Exactly solvable pieces for the SU(5) Heisenberg model on a 1/4-depleted body-centred cubic lattice, J = (1, 3/4, 1/4, 1)

SU(5) spins, each with five colours, sit on an infinite body-centred cubic lattice with 1/4 of its sites removed. Its 3D cell has six sites (A, B1, B2, C, D1, D2), and B2(1,0,0) is B2 shifted by (1,0,0) cells. Each cell's 16 bonds form four symmetry classes:
class 1, J₁ = 1: B1–B2, B1–B2(1,0,0), B1–B2(0,−1,0), B1–B2(1,−1,0) (making sheets)
class 2, J₂ = 3/4: A–C, A–C(−1,0,0), A–C(0,1,0), A–C(−1,1,0) (making sheets)
class 3, J₃ = 1/4: B1–D2, B1–D2(1,0,0), B2–D1, B2–D1(1,0,0) (making chains)
class 4, J₄ = 1: A–D1(0,0,1), A–D1(1,0,1), A–D2, A–D2(1,0,0) (making one-dimensional strands)
H = Σ J Pᵢⱼ counts each bond once, and Pᵢⱼ swaps two sites' colours. Bound the ground-state energy per site, e.

Decimal bounds are rounded outwards (lower ones down, upper ones up). Gaps and percentages come from the printed numbers.

Let pₖ be the mean of ⟨P⟩ over class k. The classes have 2/3, 2/3, 2/3 and 2/3 bonds per site, so e = (2/3)p₁ + (1/2)p₂ + (1/6)p₃ + (2/3)p₄. An operator inequality on a small piece, averaged over its symmetry copies, constrains p₁, p₂, p₃ and p₄ in any state. Minimizing e under such constraints gives a lower bound. A piece's sites are numbered as listed. The sum C of all swaps within a set equals Σ (column − row) over the boxes of its Young diagram, which has at most five rows, and subsets' diagrams combine by the Littlewood–Richardson rule. Diagrams are given by row lengths, in the order of the C terms.

Single bonds allow −1 ≤ p₁, p₂, p₃, p₄ ≤ 1, so e ≥ −2, with the optimum p = (−1, −1, −1, −1).

Stars.
(a) On the six-arm star {B1, B2, D2, B2(1,0,0), B2(0,−1,0), D2(1,0,0), B2(1,−1,0)}, P₁₂+P₁₃+P₁₄+P₁₅+P₁₆+P₁₇ = C(1…7) − C(2…7) has minimum −4, at [2,2,1³] [2,2,1,1] (C = −9, −5) and [3,1⁴] [3,1³] (C = −7, −3), and next −3, for example at [2³,1] [2³] (C = −6, −3). Its bonds 1–2, 1–4, 1–5, 1–7 (class 1) and 1–3, 1–6 (class 3) give 4p₁ + 2p₃ ≥ −4, which the last optimum's −6 violates.
(b) On the eight-arm star {A, C, D2, C(−1,0,0), C(0,1,0), D1(0,0,1), D2(1,0,0), C(−1,1,0), D1(1,0,1)}, P₁₂+P₁₃+P₁₄+P₁₅+P₁₆+P₁₇+P₁₈+P₁₉ = C(1…9) − C(2…9) has minimum −4, at [2⁴,1] [2⁴] (C = −12, −8), [3,2,2,1,1] [3,2,2,1] (C = −8, −4), [3,3,1³] [3,3,1,1] (C = −6, −2) and others, and next −3. Its bonds 1–2, 1–4, 1–5, 1–8 (class 2) and 1–3, 1–6, 1–7, 1–9 (class 4) give 4p₂ + 4p₄ ≥ −4, which the last optimum's −8 violates.
By p₁ ≥ −1, p₄ ≥ −1, (a) and (b), e = (1/3)p₁ + (1/6)p₄ + (1/12)(4p₁ + 2p₃) + (1/8)(4p₂ + 4p₄) ≥ −1/3 − 1/6 − 1/3 − 1/2 = −4/3, now at p = (−1, 0, 0, −1).

Complete multipartite pieces.
(c) On the complete bipartite graph of 2 + 4 sites {A, A(1,0,0), C, C(0,1,0), D2(1,0,0), D1(1,0,1)}, P₁₃+P₁₄+P₁₅+P₁₆+P₂₃+P₂₄+P₂₅+P₂₆ = C(1…6) − C(3…6) − C(1,2) has minimum −6, at [2,1⁴] [2,1,1] [1,1] (C = −9, −2, −1), and next −4, for example at [2,2,1,1] [2,2] [1,1] (C = −5, 0, −1). Its bonds 1–3, 1–4, 2–3, 2–4 (class 2) and 1–5, 1–6, 2–5, 2–6 (class 4) give 4p₂ + 4p₄ ≥ −6, which the last optimum's −4 satisfies.
They gain nothing, as p = (−1, 0, 0, −1) still satisfies all 9 inequalities kept for these pieces. The others aren't listed here.

Trial states give upper bounds.
A group of n sites, antisymmetrized in n colours, has P = −1 inside. Between groups of n and m sites with s colours in common, ⟨P⟩ = s/(nm).
Colour {A, C, A(1,0,0), D2(1,0,0), D1(1,0,1)} with 1,2,3,4,5, {B1, B2, B1(0,1,0), B2(1,0,0), D1(1,0,0)} with 1,2,3,4,5, {D2} with 1 and {C(0,0,1)} with 1, and repeat by (1,1,0), (1,0,−1) and (1,−1,0). Then p₁ = (4 × (−1) + 4 × 1/5)/8 = −2/5, p₂ = (2 × (−1) + 6 × 1/5)/8 = −1/10, p₃ = (2 × (−1) + 6 × 1/5)/8 = −1/10 and p₄ = (4 × (−1) + 4 × 1/5)/8 = −2/5, so e ≤ −3/5 = −0.6.
Random colours have e = 2/5, and the trial state gains 1 on that.

Each row keeps the pieces above it, except in the last column. Gaps run from the exact fractions above to the −3/5 of the trial state, relative to that gain.
pieces added | inequalities kept for these pieces (the strongest for each left side) | e ≥ | gap | e ≥ from these and single bonds
single bonds | 8 | −2.0000 | 140% | −2.0000
stars | 16 | −1.3334 | 73% | −1.3334
complete multipartite pieces | 9 | −1.3334 | 73% | −1.7500
The last column also rests on:
  for complete multipartite pieces, e = (2/3)p₁ + (1/6)p₃ + (1/6)p₄ + (1/8)(4p₂ + 4p₄) ≥ −2/3 − 1/6 − 1/6 − 3/4 = −7/4
Of the inequalities kept in all rows together, 22 aren't printed above, as no bound in the table needs them.

So −1.3334 ≤ e ≤ −0.6000. The trial state leaves slack 3/5 in p₁ ≥ −1, 3/5 in p₄ ≥ −1, 11/5 in (a) and 2 in (b). Multiplied by 1/3, 1/6, 1/12 and 1/8, that is 27%, 14%, 25% and 34% of the gap of 11/15. With e ≤ −3/5, the inequalities above force p₁ ≤ 0.350; p₄ ≤ 0.850.

With unweighted pieces alone, the bound depends on the number of colours as follows:
colours | inequalities that decide | e ≥
2 | 4p₄ ≥ −1 (four-arm star); 4p₁ ≥ −1 (four-arm star); 4p₁ + 2p₃ ≥ −1 (six-arm star); 4p₂ + 4p₄ ≥ −1 (eight-arm star) | −1/3
3 | 4p₄ ≥ −2 (four-arm star); 4p₁ ≥ −2 (four-arm star); 4p₁ + 2p₃ ≥ −2 (six-arm star); 4p₂ + 4p₄ ≥ −2 (eight-arm star) | −2/3
4 | 4p₄ ≥ −3 (four-arm star); 4p₁ ≥ −3 (four-arm star); 4p₁ + 2p₃ ≥ −3 (six-arm star); 4p₂ + 4p₄ ≥ −3 (eight-arm star) | −1
5 | p₁ ≥ −1 (bond); p₄ ≥ −1 (bond); 4p₁ + 2p₃ ≥ −4 (six-arm star); 4p₂ + 4p₄ ≥ −4 (eight-arm star) | −4/3
6 | p₁ ≥ −1 (bond); p₄ ≥ −1 (bond); 4p₁ + 2p₃ ≥ −5 (six-arm star); 4p₂ + 4p₄ ≥ −5 (eight-arm star) | −37/24
8 | p₁ ≥ −1 (bond); p₃ ≥ −1 (bond); p₄ ≥ −1 (bond); 4p₂ + 4p₄ ≥ −7 (eight-arm star) | −15/8